SU(2) electrons at fillings 1/5, 9/10 and 4/3 of graphene's N = 2 Landau level, with Yukawa repulsion

Electrons with two degenerate flavours on the infinite plane are confined to graphene's N = 2 Landau level, with ν particles per flux quantum. Lengths are in magnetic lengths ℓ, and energies in e²/ℓ. The pair potential is v(r) = exp(−0.3r)/r, with transform v̂(k) = 2π/√(k² + 0.09). The level's form factor is F = 1 − (3/4)x + (1/16)x², with x = k². We bound ε, the least interaction energy per particle less the uniform mean field, over all flavour states, in this projected model.

Bounds are rounded outwards: lower ones and their terms down, and upper ones (the trial states' energies) up. Gaps and percentages come from the printed numbers.

The guiding centres Rⱼ have a structure factor s = ⟨|Σⱼ exp(ik·Rⱼ)|²⟩/N ≥ 0, averaged over angles and without the mean density's peak. Write x = k² and [f] = ∫s f exp(−x/2) dx. A particle has on average aₘ = 2ν − 2(−1)ᵐ + [Lₘ] ≥ 0 partners of relative angular momentum m, with Laguerre's Lₘ(x). Swapping a pair's flavours gives −(−1)ᵐ, so the SU(2) generators' structure factor, also nonnegative, has moments [Lₘ]′ = 3 − (3/2)aₘ for even m and −3 + (1/2)aₘ for odd m. Pairs of holes can't be negative in number either, so aₘ ≥ 12 − 12/ν for odd m and 4 − 4/ν for even m. With U = (1 − (3/4)x + (1/16)x²)² v̂/(4π), ε = ε₀ + [U]/2, where ε₀ = −½∫U exp(−x/2) dx = −0.24813, rounded down. Since s ≥ 0, any W ≤ U has [W] ≤ [U], and any Y ≥ 0 has [Y] ≥ 0. A certificate is a W whose moment the constraints bound from below. Interval arithmetic proves each inequality for all x > 0.

ν = 1/5.
W = 0.1123L₀ + 0.0279L₁ + 0.0635L₂ + 0.0519L₃ + 0.0266L₄ + 0.0054L₅ = 0.2876 − 0.444x + 0.4328x²/2 − 0.2123x³/6 + 0.0536x⁴/24 − 0.0054x⁵/120 ≤ U

x | 0.5 | 1 | 1.5 | 2.5 | 4 | 5.7 | 9.5 | 13.8
U | 0.2671 | 0.0468 | 0.0001 | 0.0729 | 0.2472 | 0.3218 | 0.0379 | 0.8741
W | 0.1154 | 0.0268 | 0.00005 | 0.0601 | 0.2351 | 0.3216 | −0.0285 | 0.8568

So [W] = 0.2344 − 0.5752ν + 0.1123a₀ + 0.0279a₁ + 0.0635a₂ + 0.0519a₃ + 0.0266a₄ + 0.0054a₅, and ε ≥ −0.24813 + 0.05968 = −0.18845.

ν = 9/10. No short certificate was found that gains much.

ν = 4/3. No short certificate was found that gains much.

Upper bounds come from Hartree–Fock states with full flavours and one partly filled. Uniform occupation f of a flavour gives its particles fε₀. Each crystal starts as named and is iterated towards self-consistency, which changes its pattern where marked. One crystal that converged poorly, and one with nearly the same aₘ as another, are left out.

State | ν = 1/5 | ν = 9/10 | ν = 4/3
uniform occupation | −0.0496 | −0.2233 | −0.2067
stripes | −0.1399 (period 5.5) | −0.2314 (period 6.5) | −0.2286 (period 5.5)
triangular Wigner crystal | −0.1645 | −0.2341 (of holes) | −0.2266
triangular crystal of 2-particle bubbles | −0.1330 | – | −0.2318
triangular crystal of 3-particle bubbles | −0.1503 (relaxed to another pattern) | – | −0.2257

Optimized lower bounds follow, first from the pair constraints up to a given m, and last with one group of them left out.

Constraints | ν = 1/5 | ν = 9/10 | ν = 4/3 | Time
s ≥ 0 alone | −0.2482 | −0.2482 | −0.2482 | –
m ≤ 1 | −0.2482 | −0.2482 | −0.2482 | 0.04 s
m ≤ 3 | −0.2251 | −0.2482 | −0.2482 | 0.06 s
m ≤ 5 | −0.1884 | −0.2482 | −0.2482 | 0.08 s
m ≤ 7 | −0.1858 | −0.2482 | −0.2481 | 0.1 s
m ≤ 11 | −0.1857 | −0.2482 | −0.2481 | 0.2 s
m ≤ 15 | −0.1856 | −0.2481 | −0.2481 | 0.6 s
m ≤ 19 | −0.1854 | −0.2481 | −0.2481 | 0.5 s
m ≤ 19 without aₘ ≥ 0 | −0.2482 | −0.2482 | −0.2481 | –
m ≤ 19 without the flavour channel | −0.1854 | −0.2482 | −0.2481 | –
m ≤ 19 without hole pairs | – | – | −0.2482 | –

With gaps relative to the best trial energy:
At ν = 1/5, −0.1854 ≤ ε ≤ −0.1645 (13%); at maximal polarization, the pair constraints of the one partly filled flavour give ε ≥ −0.1851.
At ν = 9/10, −0.2481 ≤ ε ≤ −0.2341 (6.0%); at maximal polarization, the pair constraints of the one partly filled flavour give ε ≥ −0.2346.
At ν = 4/3, −0.2481 ≤ ε ≤ −0.2318 (7.0%); at maximal polarization, the pair constraints of the one partly filled flavour give ε ≥ −0.2395.